Using the spin of an open shell in a 2-RDM bound: 7 electrons in 6 orbitals of the methylthiyl radical with its C–H3, C–H4 and C–H5 bonds stretched to 1.45 Å

The methylthiyl radical (CH₃S, SMILES C[S]), with its C–H3, C–H4 and C–H5 bonds stretched from 1.09 to 1.45 Å. Its heavy atoms lie along y. We keep 7 electrons in 6 localized ROHF/cc-pVDZ orbitals of the doublet, and freeze the other 18. Filled in the mean field: 1 = σ(C–H3), 2 = σ(C–H5), 3 = px(S). Half filled: 4 = pz(S). Empty: 5 = σ*(C–H3), 6 = σ*(C–H5).

H = Σ h_pq E_pq + ½ Σ (pq|rs)(E_pq E_rs − δ_qr E_ps), where E_pq = a_p†a_q + b_p†b_q, and a and b annihilate up and down electrons. Our bounds are for this finite model, defined by these rounded integrals, with h_pq = h_qp, (pq|rs) = (qp|rs) = (rs|pq) and all others zero. Repulsion integrals under 8 were replaced by their mean field. All energies are in millihartree.
h11 = −2514, h22 = −2501, h33 = −2155, h44 = −2125, h55 = −2011, h66 = −2015, h12 = −121, h13 = 26, h14 = 26, h15 = −260, h16 = −45, h23 = −69, h25 = −43, h26 = −251, h35 = 6, h36 = −28, h45 = −7, h56 = 2
(11|11) = 575, (11|22) = 343, (11|33) = 227, (11|44) = 238, (11|55) = 549, (11|66) = 354, (22|22) = 589, (22|33) = 226, (22|44) = 221, (22|55) = 355, (22|66) = 555, (33|33) = 468, (33|44) = 411, (33|55) = 225, (33|66) = 230, (44|44) = 455, (44|55) = 234, (44|66) = 224, (55|55) = 570, (55|66) = 367, (66|66) = 568
(12|12) = 14, (14|14) = 14, (15|15) = 152, (16|16) = 17, (25|25) = 18, (26|26) = 156, (34|34) = 25, (45|45) = 9, (56|56) = 19
(11|12) = 18, (11|14) = 48, (11|15) = 13, (11|23) = 8, (11|25) = 29, (11|26) = 88, (11|35) = −14, (11|36) = 14, (11|45) = −23, (22|12) = 19, (22|14) = 10, (22|15) = 88, (22|16) = 30, (22|36) = 28, (33|14) = −30, (33|15) = 28, (33|26) = 28, (33|35) = 13, (33|36) = −25, (33|45) = 20, (33|56) = −11, (44|14) = −34, (44|15) = 23, (44|26) = 31, (44|35) = 10, (44|36) = −19, (44|45) = 23, (44|56) = −9, (55|12) = 13, (55|14) = 46, (55|23) = 9, (55|25) = 23, (55|26) = 98, (55|35) = −16, (55|36) = 15, (55|45) = −26, (66|12) = 14, (66|14) = 10, (66|15) = 98, (66|16) = 23, (66|36) = 31
(12|15) = 15, (12|16) = 12, (12|25) = 12, (12|26) = 15, (12|56) = 11, (14|15) = −14, (14|45) = −8, (15|26) = 44, (15|45) = 25, (15|56) = −9, (16|25) = 10, (16|56) = 15, (23|26) = 14, (25|56) = 15, (26|56) = −9

How cheaply can we narrow the window on the energy E of the lowest doublet, and how much comes from its spin alone? The variational 2-RDM (two-electron reduced density matrix) lower bound, or bootstrap, is a semidefinite program. Its unknowns are the one- and two-body moments (expectation values), and it minimizes ⟨H⟩ under conditions that the true state meets. The moments that it finds, the minimizer, need not be those of any state. They can be taken real, and averaged over spin rotations. For an open shell, averaging over rotations makes the program smaller but the bound weaker. We start with the sum rules ⟨N⟩ = 7, ⟨E_pq N⟩ = 7⟨E_pq⟩ and ⟨S²⟩ = ¾, and with ⟨O†O⟩ ≥ 0 for every O that removes two electrons (the P condition), adds two (Q) or moves one (G). Our plan from the start is to take the state with Sz = S in place of the average over rotations. In the first step we compare that with some cheap conditions, and then we set a target for the gap. At each later step we try further conditions, going on to larger ones, up to a limit, if none gains much. We shortlist them by their results, and from that list keep the cheapest that meets the target, or else the cheapest that gains at least half as much as the best.

For orbital 1, say, α1 = a1†a1, β1 = b1†b1, α1′ = 1 − α1, n1 = E11, m1 = 2 − n1, q1 = n1 − 1, S1 is its spin, and z1, s1 and d1 project on zero, single and double occupation. A configuration lists the number of electrons in each orbital. The upper bound comes from a trial state, here the lowest doublet eigenvector, at −10027.165. Its main configurations, with their weights rounded down, are 222100 94.3%, 202102 2.1%, 022120 2.0%, 221200 0.85%, 112111 0.25%, 122020 0.09%. Numbers are computed in floating point unless they are called proved. Proved bounds are rounded outwards. Unproved energies and gains can be off by 1 in their last digit, as we round them so that they add up. Working uses the printed numbers, an expectation value given without working uses the unrounded moments, and a 0 may be a small number rounded.

Step 1. P, Q and G give −10031.320, which leaves a gap of 4.155. We show a few of the moments, rounded, in units of 10⁻⁴. We mostly pick ones that differ a lot from the trial state's, or that a test below depends on.
moment | meaning | trial state | minimizer
d5 | σ*(C–H3) doubly occupied | 222 | 264
q4 | excess electrons in pz(S) | 88 | 4749
s4 | pz(S) singly occupied | 9892 | 5235
m3n6 | holes in px(S) times electrons in σ*(C–H5) | 7 | 370
S2·S4 | spin correlation of σ(C–H5) and pz(S) | 0 | 58
S4·S5 | spin correlation of pz(S) and σ*(C–H3) | −2 | −64
E32 | an electron from σ(C–H5) to px(S) | 42 | 938
Against the trial state, the minimizer changes the terms of H that move no electrons by +24.02. Among the others, it saves most on moving an electron from σ(C–H5) to px(S) (−9.49), then an electron from σ(C–H3) to px(S) (−2.96).

In this step we search separately for inequalities that involve the total spin, and reserve up to two numbered tests for them, even if other kinds of test promise more. To find the other numbered tests, we scan thousands of simple inequalities and equations at the minimizer, and pick a few that it breaks, favouring short ones with a large estimated gain. For contrast, we sometimes add one that it meets.

(1) While σ*(C–H3) holds one electron, the other orbitals have spin 0 or 1, to make ½ in all. Then S5·S = ½(S² + S5² − (S − S5)²) is ¾ or −¼. So S5·S ≥ −¼ s5.
⟨S5·S⟩ = ⟨¾ s5 + S1·S5 + S2·S5 + S3·S5 + S4·S5 + S5·S6⟩ = ¾(30) + (−13) + 6 + (−6) + (−64) + (−8) = −62.5
⟨¼ s5 + S5·S⟩ = ¼(30) + (−62.5) = −55, which is impossible. The trial state gives 15.9. Mixing in 55/70.9 ≈ 78% of the trial state would repair it, so alone it can close at most that much of the gap.

(2) Let T = S1 + S2, the spin of σ(C–H3) and σ(C–H5), and R = S − T. They must couple to spin ½, so T·S = ½(S² + T² − R²) is 0 if T² = 0, and otherwise has these ranges: T² = ¾, −¼ to ¾; T² = 2, −½ to 1. So T² − T·S ≥ 0.
⟨T·R⟩ = ⟨S1·S3 + S1·S4 + S1·S5 + S1·S6 + S2·S3 + S2·S4 + S2·S5 + S2·S6⟩ = 37 + 14 + (−13) + 7 + (−6) + 58 + 6 + (−9) = 94
With T·S = T² + T·R, ⟨T² − T·S⟩ = ⟨−T·R⟩ = −94, which is impossible. The trial state gives 15.4.

(3) An odd number of electrons in σ(C–H5), px(S) and σ*(C–H5) leaves a net spin. With Y = m2 + m3 − n6 − 1 and T = S2 + S3 + S6, Y + 2Tz is odd, so its square is at least 1, and averaging over rotations gives 3Y² + 4T² ≥ 3.
⟨Y²⟩ = ⟨1 − m2 − m3 + 3 n6 + 2 z2 + 2 z3 + 2 d6 + 2 m2m3 − 2 m2n6 − 2 m3n6⟩ = 10000 − 732 − 4507 + 3(544) + 2(259) + 2(2) + 2(262) + 2(233) − 2(1051) − 2(370) = 5063
⟨T²⟩ = ⟨¾ s2 + ¾ s3 + ¾ s6 + 2 S2·S3 + 2 S2·S6 + 2 S3·S6⟩ = ¾(215) + ¾(4503) + ¾(21) + 2(−6) + 2(−9) + 2(−87) ≈ 3350
⟨3Y² + 4T² − 3⟩ = 3(5063) + 4(3350) − 30000 = −1411, which is impossible. The trial state gives 119.

Erdahl's T1 condition is ⟨O†O + OO†⟩ ≥ 0 for any sum O of products of three annihilators. The three-body terms cancel. T2 is like T1, but for products of a creator followed by two annihilators. Braces limit O to some orbitals. Doublet or quartet limits O to that spin. We can ask that a few orbitals have a positive reduced density matrix, with only the electron numbers and spins that the other orbitals can complete. Its higher moments are new unknowns, shared with any other condition on those orbitals.
A condition's cost is its number of Lagrange multipliers: one for an equation or inequality, and r(r + 1)/2 for each spin block with r rows, which makes 2034 for P, Q and G. Its least eigenvalue is that of its matrix at the current minimizer, in the moments' units, with a row for each distinct product of operators. Its gain is the rise in the bound when we add it and solve again. A density matrix has a row for each allowed state. Higher moments are chosen to make the least eigenvalue as large as possible, even where kept conditions share them.
Instead of averaging over rotations, we can take the member |ψ⟩ of the multiplet with Sz = S. Its up and down moments are then separate unknowns, the sum rules say that N↑ − 4, N↓ − 3 and S₊ = Σ a_p†b_p annihilate it, and each block has one change in Sz instead of one spin.
To search for good orbitals for a type of condition, we estimate the gains of many choices, solve with up to three of the most promising, and list the best. Other candidates may just take the orbitals of a numbered test. In all we solve with 12 conditions, and list 8.
condition | cost | least eigenvalue | gain
(1) alone | 1 | – | 0.048
(2) alone | 1 | – | 0.107
density matrix of {2,3,6} | 104 | −4.1 | 0.678
quartet T1 | 210 | −92 | 1.058
T1 on {1,3,4,5} | 220 | −83 | 0.763
density matrices of {1,3,6}, {2,3,6}, {3,4,5} and {3,4,6} | 416 | −5.5 | 1.098
quartet T2 on {1,2,3,5,6} | 1275 | −73 | 1.734
P, Q and G for Sz = S | 5772 | – | 1.904
Taking Sz = S gains most in this table, but we put a low cap on the others' cost. Adding all of T1 instead would gain 3.412 at a cost of 2695. As planned, we take Sz = S from now on, and the gap falls to 2.251. We set a target of 0.4.

Step 2.
moment | meaning | trial state | minimizer
q4 | excess electrons in pz(S) | 88 | 2262
m1q4 | holes in σ(C–H3) times excess electrons in pz(S) | 3 | 210
α3 − β3 | spin density of px(S) | 90 | 2166
α4 − β4 | spin density of pz(S) | 9883 | 7692
E32 | an electron from σ(C–H5) to px(S) | 42 | 425

(4) X = q4 + n5 − m1, the electrons in σ(C–H3), pz(S) and σ*(C–H3) less 3, takes integer values, so X² ≥ X.
⟨X⟩ = ⟨q4 + n5 − m1⟩ = 2262 + 527 − 537 = 2252
⟨X²⟩ = ⟨1 + 3 α1′ + 3 β1′ − α4 − β4 − α5 − β5 + 2 α1′β1′ − 2 α1′α4 − 2 β1′α4 − 2 α1′β4 − 2 β1′β4 − 2 α1′α5 − 2 β1′α5 − 2 α1′β5 − 2 β1′β5 + 2 α4β4 + 2 α4α5 + 2 β4α5 + 2 α4β5 + 2 β4β5 + 2 α5β5⟩ = 10000 + 3(248) + 3(289) − 9977 − 2285 − 270 − 257 + 2(229) − 2(244) − 2(270) − 2(89) − 2(145) − 2(246) − 2(246) − 2(231) − 2(247) + 2(2271) + 2(247) + 2(77) + 2(242) + 2(63) + 2(246) = 2136
⟨½X(X − 1)⟩ = ½(2136) − ½(2252) = −58, which is impossible. The trial state gives 6.

(5) X = β4 + β5 − β1′ takes integer values, so X(X − 1) ≥ 0.
⟨½X(X − 1)⟩ = ⟨β1′ − β1′β4 − β1′β5 + β4β5⟩ = 289 − 145 − 247 + 63 = −40, which is impossible. The trial state gives 5.1.

T2′ extends T2 by letting each of its two squares add its own single annihilators, on any of the same orbitals, to O. Three sets in braces give the orbitals for each of O's three factors. Spin-resolved P, Q and G count only the part of O|ψ⟩ whose spin equals its Sz = M ≥ 0. With O′ = [S₊, O] and O″ = [S₊, O′], its squared norm is ⟨O†O⟩ − ⟨O′†O′⟩/(2M + 2) + ⟨O″†O″⟩/(2(2M + 2)(2M + 3)). The quadrupole sum rules say that all two-body operators of spin 2 have zero expectation in a doublet.
We solve with 17 conditions, and list 12.
condition | cost | least eigenvalue | gain
(5) alone | 1 | – | 0.035
(4) alone | 1 | – | 0.048
T2 on {1,2} | 116 | −12 | 0.016
quadrupole sum rules | 120 | – | 0.192
T2′ on {1,2} | 216 | −12 | 0.016
density matrix of {1,2,6} | 218 | – | 0.341
density matrix of {1,4,5} | 218 | – | 0.109
T1 on {1,2,5,6} | 620 | −37 | 0.974
spin-resolved P | 786 | −45 | 0.026
spin-resolved Q | 786 | −1.9 | 0.016
T2′ on {2,4,6}†{6}{1,5} | 854 | −29 | 0.147
spin-resolved G | 3294 | −56 | 0.155
We keep T1 on {1,2,5,6}, and the gap falls to 1.277.

Step 3.
moment | meaning | trial state | minimizer
q4 | excess electrons in pz(S) | 88 | 2048
s4 | pz(S) singly occupied | 9892 | 7932
α3 − β3 | spin density of px(S) | 90 | 1967
α4 − β4 | spin density of pz(S) | 9883 | 7906
E32 | an electron from σ(C–H5) to px(S) | 42 | 393

(6) In a doublet, the spins of px(S) and σ*(C–H5) are correlated equally along every axis, since 3 S3z S6z − S3·S6 has spin 2, which can't couple ½ to ½.
⟨3 S3z S6z − S3·S6⟩ = ⟨−½ α3′α6 + ½ β3′α6 + ½ α3′β6 + a3†b6†b3a6 − ½ β3′β6⟩ = −½(9) + ½(99) + ½(4) + 4 − ½(174) = −36, which is impossible.

(7) The spin of σ*(C–H5) can't pair fully with px(S) and σ*(C–H3) at once. They have spin j ≤ 1, and its product with a spin ½ is at least −(j + 1)/2. So S6·(S3 + S5) ≥ −s6.
⟨s6 + S3·S6 + S5·S6⟩ = 47 + (−24) + (−19) = 4, so it holds. The trial state gives 12.6.

The Brillouin conditions are ⟨[H, E_pq]⟩ = 0, which holds in any eigenstate.
We solve with 16 conditions, and list 11.
condition | cost | least eigenvalue | gain
Brillouin conditions | 15 | – | 0.009
quadrupole sum rules | 120 | – | 0.184
T2′ on {3,6}†{1}{5} | 216 | −55 | 0.108
T2′ on {3,6} | 216 | −59 | 0.013
density matrix of {1,2,6} | 218 | – | 0.032
density matrix of {1,2,3} | 218 | – | 0.079
spin-resolved P | 786 | −51 | 0.023
spin-resolved Q | 786 | −5.1 | 0.029
T1 on {2}{1,3,6}{2,4,5,6} | 884 | −77 | 0.330
T2 on {2,3,6}†{1,5}{2,5} | 1020 | −67 | 0.241
spin-resolved G | 3294 | −31 | 0.180
The last addition has cut the gain of the density matrix of {1,2,6} from 0.341 to 0.032. We keep the quadrupole sum rules, and the gap falls to 1.093.

Step 4.
moment | meaning | trial state | minimizer
q4 | excess electrons in pz(S) | 88 | 1721
q4n6 | excess electrons in pz(S) times electrons in σ*(C–H5) | 4 | 260
α3 − β3 | spin density of px(S) | 90 | 1658
α4 − β4 | spin density of pz(S) | 9883 | 8234
E32 | an electron from σ(C–H5) to px(S) | 42 | 333
Against the trial state, the minimizer changes the terms of H that move no electrons by +7.94. Among the others, it saves most on moving an electron from σ(C–H5) to px(S) (−3.07), then two electrons from σ(C–H3) and σ(C–H5) to σ*(C–H3) and σ*(C–H5) (−0.98), then an electron from σ(C–H3) to px(S) (−0.92).

(8) This tests the amplitude for moving an electron from px(S) to pz(S) with the T2 operators u = b4†a2a6 and v = b3†a2a6, writing (u,v) for ⟨u†v + vu†⟩.
(u,u) = ⟨α2β4′α6 + α2′β4α6′⟩ = ⟨α6 + α2′β4 − α2′α6 − β4α6⟩ = 257 + 108 − 243 − 143 = −21, which is already impossible
(v,v) = ⟨α2β3′α6 + α2′β3α6′⟩ = ⟨α2′ − α2′β3′ − α2′α6 + β3′α6⟩ = 249 − 103 − 243 + 133 = 36
(u,v) = ⟨b4†b3α2′ − b4†b3α6⟩ = 19 − 44 = −25
For O = 2u + v, (O,O) = 4(−21) + 36 + 4(−25) = −148, which is impossible. The trial state gives 27. So alone it can close at most 148/175 ≈ 85% of the gap.

We solve with 14 conditions, and list 9.
condition | cost | least eigenvalue | gain
(8) alone | 1 | – | 0.038
T2′ on {1,2} | 216 | 12 | 0.000
density matrix of {2,3,5} | 218 | – | 0.084
T1 on {2,3,5,6} | 620 | −37 | 0.256
spin-resolved Q | 786 | −3.0 | 0.042
spin-resolved P | 786 | −2.7 | 0.010
T2 on {1,2,3,5,6}†{1}{2,5} | 1040 | −44 | 0.140
T1 on {2,6}{2,5,6}{1,2,3,5} | 1048 | −47 | 0.356
spin-resolved G | 3294 | −7.7 | 0.140
We keep T1 on {2,3,5,6}, and the gap falls to 0.837.

Step 5.
moment | meaning | trial state | minimizer
q4 | excess electrons in pz(S) | 88 | 1043
m2m3 | holes in σ(C–H5) times holes in px(S) | 6 | 180
α3 − β3 | spin density of px(S) | 90 | 1006
α4 − β4 | spin density of pz(S) | 9883 | 8916
E32 | an electron from σ(C–H5) to px(S) | 42 | 210

(9) This tests the amplitude for moving two electrons from px(S) and σ*(C–H3) to pz(S) and σ*(C–H5) with the T2 operators u = b3†a2a6, v = b3†a1a5, w = b4†a2a6 and x = b4†a2a5.
(u,u) = ⟨α2β3′α6 + α2′β3α6′⟩ = ⟨α2′ − α2′β3′ − α2′α6 + β3′α6⟩ = 247 − 89 − 241 + 89 = 6
(v,v) = ⟨α1β3′α5 + α1′β3α5′⟩ = ⟨α1′ − α1′β3′ − α1′α5 + β3′α5⟩ = 240 − 49 − 235 + 55 = 11
(w,w) = ⟨α2β4′α6 + α2′β4α6′⟩ = ⟨α6 + α2′β4 − α2′α6 − β4α6⟩ = 252 + 93 − 241 − 96 = 8
(x,x) = ⟨α2β4′α5 + α2′β4α5′⟩ = ⟨α5 + α2′β4 − α2′α5 − β4α5⟩ = 260 + 93 − 24 − 63 = 266
(u,v) = ⟨a2†a6†a5a1⟩ = −4
(u,w) = ⟨b4†b3α2′ − b4†b3α6⟩ = 15 − 35 = −20
(u,x) = ⟨−a6†b4†b3a5⟩ = −78
(v,w) = 0
(v,x) = ⟨−a1†b4†b3a2⟩ = −29
(w,x) = ⟨a6†a5 − a6†a5α2′ − a6†a5β4⟩ = −5 − (−3) − (−21) = 19
For O = 5u + 2v + 2w + x, (O,O) = 25(6) + 4(11) + 4(8) + 266 + 20(−4) + 20(−20) + 10(−78) + 8(0) + 4(−29) + 4(19) = −808, which is impossible. The trial state gives 313. So alone it can close at most 808/1121 ≈ 72% of the gap.

We solve with 24 conditions, and list 12. From a long list like this one we also drop some at random, but never the best of all.
condition | cost | least eigenvalue | gain
(9) alone | 1 | – | 0.017
(9) with any coefficients | 10 | −25 | 0.023
T1 on {1,4,5} | 92 | −4.2 | 0.013
T2 on {1,2} | 116 | 8.7 | 0.000
T2′ on {1,2} | 216 | 8.7 | 0.000
spin-resolved P | 786 | −0.99 | 0.005
spin-resolved Q | 786 | −1.5 | 0.016
density matrices of {1,2,5}, {1,2,6}, {1,3,6} and {1,4,6} | 872 | – | 0.054
T1 on {2,6}{2,5,6}{1,2,3,5} | 1048 | −14 | 0.100
T2′ on {3,4,6}†{1,6}{2,5} | 2508 | −25 | 0.044
T1 on {1,2,4,5,6} | 2660 | −26 | 0.283
spin-resolved G | 3294 | −3.3 | 0.066
We keep T1 on {1,2,4,5,6}, and the gap falls to 0.554.

Step 6.
moment | meaning | trial state | minimizer
q4 | excess electrons in pz(S) | 88 | 670
m2m3 | holes in σ(C–H5) times holes in px(S) | 6 | 155
α3 − β3 | spin density of px(S) | 90 | 648
α4 − β4 | spin density of pz(S) | 9883 | 9295
E32 | an electron from σ(C–H5) to px(S) | 42 | 147

(10) This tests the amplitude for moving two electrons from px(S) and σ*(C–H3) to pz(S) and σ*(C–H5) with the T2 operators u = b3†a2a6, v = b4†a1a6 and w = b4†a2a5.
(u,u) = ⟨α2β3′α6 + α2′β3α6′⟩ = ⟨α2′ − α2′β3′ − α2′α6 + β3′α6⟩ = 245 − 76 − 240 + 76 = 5
(v,v) = ⟨α1β4′α6 + α1′β4α6′⟩ = ⟨α6 + α1′β4 − α1′α6 − β4α6⟩ = 249 + 36 − 16 − 82 = 187
(w,w) = ⟨α2β4′α5 + α2′β4α5′⟩ = ⟨α5 + α2′β4 − α2′α5 − β4α5⟩ = 255 + 79 − 16 − 44 = 274
(u,v) = ⟨−a2†b4†b3a1⟩ = −31
(u,w) = ⟨−a6†b4†b3a5⟩ = −61
(v,w) = ⟨a1†a6†a5a2⟩ = −92
For O = 5u + v + w, (O,O) = 25(5) + 187 + 274 + 10(−31) + 10(−61) + 2(−92) = −518, which is impossible. The trial state gives 393. So alone it can close at most 518/911 ≈ 57% of the gap.

We solve with 24 conditions, and list 12.
condition | cost | least eigenvalue | gain
(10) alone | 1 | – | 0.009
T2 on {3,4}†{1,2}{5,6} | 672 | −24 | 0.013
spin-resolved Q | 786 | −1.6 | 0.015
spin-resolved P | 786 | −0.19 | 0.002
T1 on {2,6}{2,5,6}{1,2,3,5} | 1048 | −10 | 0.072
T2 on {3,4,6} | 1422 | −1.1 | 0.000
T2′ on {1,3,6} | 1896 | −1.6 | 0.001
T1 on {1,2,3,5,6} | 2660 | −16 | 0.145
spin-resolved G | 3294 | −1.8 | 0.040
T2′ on {2,3,4,5,6}†{1,6}{2,5} | 5676 | −12 | 0.025
all of T1 | 8610 | −40 | 0.285
T2′ on {1,2,4,5,6}†{1,2,5,6}{1,2,5,6} | 15450 | −6.1 | 0.152
We keep all of T1, and the gap falls to 0.269.

That meets the target. All three spin-resolved conditions and the quadrupole sum rules, in place of our additions, would leave 1.912. Leaving out each addition in turn would lose 0.000, 0.022, 0.000, 0.000 and 0.285. So T1 on {1,2,4,5,6}, the costliest that the target can spare, could now be dropped, which would save 2660 and leave a gap of 0.269. For comparison, P, Q and G for Sz = S would leave 0.291 with all of T1 at a cost of 8610, or 0.031 with all of T2′ at a cost of 109632.

For the conditions that we kept, the Lagrange multipliers write H as a constant plus terms with nonnegative expectation values (a sum-of-squares certificate, too long to print). Rounding them and the trial state, checking in exact arithmetic and rounding the result outwards proves −10027.434 ≤ E ≤ −10027.164.
Evaluating the certificate in the trial state shows where the remaining gap is, rounded so as to add up: 0.031 in Q, 0.143 in G and 0.095 in all of T1. The other conditions have under 0.001 each.